Heat-bath dynamics of the Blume–Emery–Griffiths chain

Each site of an infinite chain has a spin +, 0 or −. A configuration's weight has a factor 3 for each bond ++ or −−, 2 for each spin 0 and 2 for each spin +. At rate 1 each site is redrawn given all the others. Bound the generator's gap Δ in equilibrium.

All bounds are rounded outwards (lower ones down, upper ones up). The percentage width comes from the printed bounds, as does the percentage after “at least”, which is rounded down.

Minus the generator is H = Σhᵢ, with projectors hᵢ = 1 − (conditional average over site i). In each context, with a dot for that site, the odds of +:0:− are
18:2:1 in +·+
6:2:1 in +·0 0·+
6:2:3 in +·− −·+
2:2:1 in 0·0
2:2:3 in 0·− −·0
2:2:9 in −·−

Path coupling gives Δ ≥ κ if a one-site difference between two copies always heals faster, by κ, than it spreads. The difference heals at rate 1, and spreads at the total variation by which it shifts a neighbour's law. When the site beyond is +, 0, −, that is:
difference | either side | worst total
+/0 | 4/21, 4/15, 20/77 | 8/15
+/− | 24/77, 8/21, 60/143 | 120/143
0/− | 16/99, 8/35, 24/91 | 48/91
So κ = 1 − 120/143 = 23/143.

H² is H plus anticommutators, and only nearby ones can be negative. They obey {hᵢ,hⱼ} ≥ −c(hᵢ + hⱼ), with c the largest canonical correlation below 1 between the two sites, given the rest. The leading cases, one for each nonzero value:
context | joint weights | c²
+··+ | [[108,12,6], [12,4,2], [6,2,3]] | 480249x² − 37360x + 256 = 0, x = 0.07020
+··0 | [[36,12,6], [4,4,2], [2,2,3]] | 218295x² − 23088x + 256 = 0, x = 0.09318
+··− | [[36,12,18], [4,4,6], [2,2,9]] | 231231x² − 27600x + 256 = 0, x = 0.1092
0··0 | [[12,4,2], [4,4,2], [2,2,3]] | 99225x² − 14256x + 256 = 0, x = 0.1226
0··− | [[12,4,6], [4,4,6], [2,2,9]] | 105105x² − 16720x + 256 = 0, x = 0.1419
−··− | [[12,4,6], [4,4,6], [6,6,27]] | 0.1641
So c ≤ 0.406: H² ≥ (1 − 2c)H gives Δ ≥ 0.188.

The transfer matrix on +, 0, − is [[6,2,1], [2,2,1], [2,2,3]]. From x³ − 11x² + 28x − 16 = 0 its top eigenvalue is 7.588, with left vector (1, 0.4728, 0.3210) and right (1, 0.4728, 0.6421). Unrounded, these give P(++) = 0.553, P(+0) = 0.0872, P(+−) = 0.0592, P(0+) = 0.0872, P(00) = 0.0412, P(0−) = 0.0280, P(−+) = 0.0592, P(−0) = 0.0280, P(−−) = 0.0570.

Upper bounds. A test function Σₓe^(ikx)uₓ gives Δ ≤ f/S, its Dirichlet form over its variance, per site. Below, [w] is 1 where the string w occurs and 0 elsewhere. For u = spin at k = 0, f sums probability × rate × |change|² over one direction of each move that contributes: +(0→+)+ 0.04859 × 6/7 × 1; +(0→+)0 0.02298 × 2/3 × 1; +(0→+)− 0.01560 × 6/11 × 1; +(−→+)+ 0.02430 × 6/7 × 4; +(−→+)0 0.01149 × 2/3 × 4; +(−→+)− 0.02340 × 6/11 × 4; +(−→0)+ 0.02430 × 2/21 × 1; +(−→0)0 0.01149 × 2/9 × 1; +(−→0)− 0.02340 × 2/11 × 1; 0(0→+)+ 0.02298 × 2/3 × 1; 0(0→+)0 0.01086 × 2/5 × 1; 0(0→+)− 0.007377 × 2/7 × 1; 0(−→+)+ 0.01149 × 2/3 × 4; 0(−→+)0 0.005432 × 2/5 × 4; 0(−→+)− 0.01106 × 2/7 × 4; 0(−→0)+ 0.01149 × 2/9 × 1; 0(−→0)0 0.005432 × 2/5 × 1; 0(−→0)− 0.01106 × 2/7 × 1; −(0→+)+ 0.01560 × 6/11 × 1; −(0→+)0 0.007377 × 2/7 × 1; −(0→+)− 0.005008 × 2/13 × 1; −(−→+)+ 0.02340 × 6/11 × 4; −(−→+)0 0.01106 × 2/7 × 4; −(−→+)− 0.02254 × 2/13 × 4; −(−→0)+ 0.02340 × 2/11 × 1; −(−→0)0 0.01106 × 2/7 × 1; −(−→0)− 0.02254 × 2/13 × 1. S is the Fourier sum of the covariances at all distances, and both come from unrounded values. The best few distinct bounds from each length of string, with k the best multiple of π/2 or π/3 for each u:
u | mean | covariance at distance 0, 1, … | k | S | f | Δ ≤
spin | 0.555 | 0.535, 0.183, 0.0629 | 0 | 1.093 | 0.4211 | 0.386
[+] | 0.699 | 0.210, 0.0639, 0.0210 | 0 | 0.40160 | 0.17228 | 0.429
[−] | 0.144 | 0.123, 0.0362, 0.0118 | 0 | 0.2314 | 0.1015 | 0.439
[+] − [0] | 0.543 | 0.561, 0.125, 0.0357 | 0 | 0.9170 | 0.4961 | 0.542
[++] | 0.553 | 0.247, 0.131, 0.0399 | 0 | 0.6297 | 0.3384 | 0.538
[−−] | 0.0570 | 0.0538, 0.0193, 0.00566 | 0 | 0.1092 | 0.07442 | 0.682
[+++] | 0.437 | 0.246, 0.155, 0.0822 | 0 | 0.794 | 0.507 | 0.639
[−−−] | 0.0225 | 0.0220, 0.00840, 0.00302 | 0 | 0.0475 | 0.0440 | 0.927
Optimizing u on 2, 3, 4, 5 sites (6, 18, 54, 162 parameters, 0.1 s) gives Δ ≤ 0.3841, 0.3821, 0.3817, 0.3816 at k = 0.

Lower bounds. Let εₘ be the least nonzero level of m consecutive terms with the worst fixed boundary. Terms more than 1 apart commute, so their products are ≥ 0, and ‖h‖ ≤ 1. Squaring the block and adding its translates, as Knabe did, then gives Δ ≥ (mεₘ − 1)/(m − 1). Gosset and Mozgunov's weights j(m + 1 − j) on the terms give (35/32)(ε₅ − 1/7) at m = 5. A semidefinite program also finds a γ for which H² − γH splits into positive m-term pieces and positive distant products, so Δ ≥ γ.
m | largest matrix | εₘ ≥ | that boundary | Knabe | Gosset–Mozgunov | unknowns in the program | γ | seconds
2 | 9 | 0.5948 | −…− | 0.1896 | 0.1896 | 27 | 0.317 | 0.03
3 | 27 | 0.4699 | −…− | 0.204 | 0.235 | 324 | 0.362 | 0.09
4 | 81 | 0.4242 | −…− | 0.232 | 0.266 | 3159 | 0.3767 | 7
5 | 243 | 0.4054 | −…− | 0.256 | 0.287 | – | not run | 0.2

So 0.3767 ≤ Δ ≤ 0.3816, a width of 1.3% of the upper bound. The level ε₅ exceeds Δ by at least 6.2%.